Is there a gap in a qutrit chain with the moves 01 ↔ 02, 10 ↔ 20 and 11 ↔ 21?

Each site of an infinite chain has the states |0⟩, |1⟩, |2⟩, and H = Σhᵢ, where hᵢ acts on 2 consecutive sites as P₁ + P₂ + P₃, with orthogonal projectors on
P₁: 2|01⟩ − 3|02⟩
P₂: 3|10⟩ + |20⟩
P₃: |11⟩ − 3|21⟩
Bound Δ, the infimum of the positive spectrum over all finite defects and domain walls between zero-energy states.

All bounds are rounded outwards (lower ones down, upper ones up). The percentage width comes from the printed bounds.

The moves conserve the count N(1) + N(2). Up to period 3, the repeating patterns on which no term acts are 0 and 2.

Upper bounds. H maps a finite defect in such patterns only to other shapes and positions of it, and any positive level among these is at least Δ. A search of hundreds of defects for low levels gave these examples:
- …000 1 000… and …000 2 000… form a closed class, which stays in place. On it 130H = [[157,−21], [−21,103]]. Here the lowest level is (130 − 3√130)/130 ≤ 0.7369.
- …000 11 222… and …000 21 222… form a closed class, which stays in place. On it 130H = [[53,−99], [−99,207]]. Here the lowest level is (130 − 11√130)/130 ≤ 0.03524.
- …000 11 000…, …000 21 000…, …000 12 000… and …000 22 000… form a closed class, which stays in place. On it 130H = [[170,−99,39,0], [−99,324,0,39], [39,0,53,−60], [0,39,−60,103]]. Here the lowest level is at most 0.00439327, a root of 650x³ − 2600x² + 2060x − 9.

On 3 sites, h₁+h₂ splits the strings on which it acts into connected classes:
001 002 (and 3 more with this spectrum): [[4,−6], [−6,9]]/13, eigenvalues 0, 1
010 020: [[157,−21], [−21,103]]/130, characteristic polynomial 130x² − 260x + 121, eigenvalues 0.737, 1.26
011 021: [[53,−99], [−99,207]]/130, characteristic polynomial 130x² − 260x + 9, eigenvalues 0.0352, 1.96
101 102 201 202: [[157,−60,39,0], [−60,207,0,39], [39,0,53,−60], [0,39,−60,103]]/130, eigenvalues 0, 1 (×2), 2
110 120 210 220: [[10,3,−3,0], [3,1,0,0], [−3,0,18,3], [0,0,3,1]]/10, characteristic polynomial x(x − 1)(10x² − 20x + 1), eigenvalues 0, (10 − 3√10)/10, 1, (10 + 3√10)/10
111 121 211 221: [[2,−3,−3,0], [−3,9,0,0], [−3,0,10,−3], [0,0,−3,9]]/10, characteristic polynomial x(x − 1)(10x² − 20x + 9), eigenvalues 0, (10 − √10)/10, 1, (10 + √10)/10

Lower bounds. Let εₘ be the least nonzero level of m consecutive terms with open ends. Terms more than 1 apart commute, so their products are ≥ 0, and ‖h‖ ≤ 1. Squaring the block and adding its translates, as Knabe did, then gives Δ ≥ (mεₘ − 1)/(m − 1), which no length below makes positive. More flexibly, a semidefinite program makes Σᵢⱼhᵢhⱼ/(m − |i − j|) − γΣhᵢ/m + Y⊗1 − 1⊗Y ≥ 0 on the block, where Y acts on the excited states of m − 1 terms, within each class of strings that they connect. Over all translates Y cancels and only distant products are missing, so H² ≥ γH and Δ ≥ γ.
m | largest matrix | εₘ ≥ | in the class of | unknowns in Y | γ | seconds
2 | 4 | 0.0352 | 011 | 3 | fails (≈ −0.35) | 0.02
3 | 8 | 0.00439 | 0110 | 28 | 0.00439323 | 0.09
4 | 16 | 0.00439 | 00110 | – | not run | 0.04
5 | 32 | 0.00439 | 000110 | – | not run | 0.1
6 | 64 | 0.00439 | 0000110 | – | not run | 0.2
7 | 128 | 0.00439 | 00000110 | – | not run | 0.6

What mattered at m = 3. Each version of that inequality is limited by a worst block state (uncertified), whose products at distance 0, 1, … add up to about the best γ, in units of its energy. With Y = 0 it has 17, 50, 33% of its energy on successive terms (averaged over degenerate states), whereas Y forces equal shares.
version | % of its energy in the leading parts of h | products by distance | γ
Y = 0 | P₁: 50, P₃: 50 | 1.000, −1.447, ≈0 | none
no products beyond distance 1 | P₃: 50, P₁: 25, P₂: 25 | 1.000, −1.353 | none
full | P₃: 64, P₁: 19, P₂: 17 | 1.0000, −1.2623, 0.2667 | 0.00439323

So 0.00439323 ≤ Δ ≤ 0.00439327, a width of under 0.001% of the upper bound.